Ground state of 5 logarithmic charges on the half-line x > −3 beside 2 fixed charges

5 classical unit charges move on the half-line x > −3, with the pair energy −ln|x − x′|. Each also has the energy U(x) = x − 2 ln|x + 3| − 5 ln|x|, from a uniform field, a charge 2 fixed at −3 and a charge 5 fixed at 0. Find the lowest energy E₀, and how many charges lie on each side of 0.

Bounds, including the cost of any other n, are rounded outwards (lower ones down, upper ones up). Gaps come from the printed bounds.

With the order fixed, and the number n of charges left of 0, every term is convex, so the energy lies above its tangent plane and a stationary point is that sector's minimum. Following Stieltjes, let y = Π(x − x_i). The force on x_i from the other mobile charges is y″/(2y′), and must equal U′ = 1 − 2/(x + 3) − 5/x. So (x² + 3x)y″ + (−2x² + 8x + 30)y′ vanishes at all 5 zeros of y, and is a multiple of y. The leading power fixes the factor as −10x + λ, with λ still free.

Moving −10xy to the left leaves a tridiagonal eigenvalue problem for λ:
1 ↦ 10x
x ↦ 8x² + 8x + 30
x² ↦ 6x³ + 18x² + 66x
x³ ↦ 4x⁴ + 30x³ + 108x²
x⁴ ↦ 2x⁵ + 44x⁴ + 156x³
x⁵ ↦ 60x⁵ + 210x⁴
The leading minors of λ minus this matrix, by the three-term recursion, are
λ
λ² − 8λ − 300
λ³ − 26λ² − 684λ + 5400
λ⁴ − 56λ³ − 552λ² + 31104λ + 32400
λ⁵ − 100λ⁴ + 1288λ³ + 71616λ² − 909360λ − 4795200
λ⁶ − 160λ⁵ + 6868λ⁴ + 17856λ³ − 4974480λ² + 36702720λ + 274104000

The last has 6 real roots. Each gives a y with a different n, as isolating its zeros in interval arithmetic shows, so every sector is covered. Σx and E use the unrounded zeros.
λ | Σx | zeros | n | E, at least
−23.935 | 41.968 | 3.146, 5.222, 7.709, 10.826, 15.065 | 0 | −47.6023
−4.621 | 32.31 | −2.423, 4.088, 6.682, 9.848, 14.116 | 1 | −50.482682
15.074 | 22.463 | −2.595, −2.019, 5.366, 8.685, 13.026 | 2 | −49.2079
35.6 | 12.2 | −2.687, −2.263, −1.671, 7.136, 11.685 | 3 | −43.8933
57.334 | 1.333 | −2.746, −2.408, −1.956, −1.385, 9.828 | 4 | −34.4556
80.548 | −10.274 | −2.788, −2.508, −2.138, −1.685, −1.154 | 5 | −20.6356
Each sector attains its E, so −50.482682 ≤ E₀ ≤ −50.482681, with n = 1. Any other n costs at least 1.2 more. For n = 1, y ≈ x⁵ − 32.31x⁴ + 340.2x³ − 1123x² − 1417x + 9202.

Cluster bounds, for comparison. Averaging over all subsets of m charges, E is 20/(m(m − 1)) times the mean energy of a subset in the weaker field tU, with t = (m − 1)/4. The same equation gives a subset's minimum. The last column is the gap per pair, relative to the unit coupling.
m | t | best positions | minimum | factor | lower bound | gap
2 | 1/4 | −2.412, 9.734 | −5.61823 | 10 | −56.183 | 57%
3 | 1/2 | −2.419, 5.869, 12.142 | −16.06471 | 10/3 | −53.550 | 31%
4 | 3/4 | −2.422, 4.674, 8.331, 13.357 | −31.04869 | 5/3 | −51.748 | 13%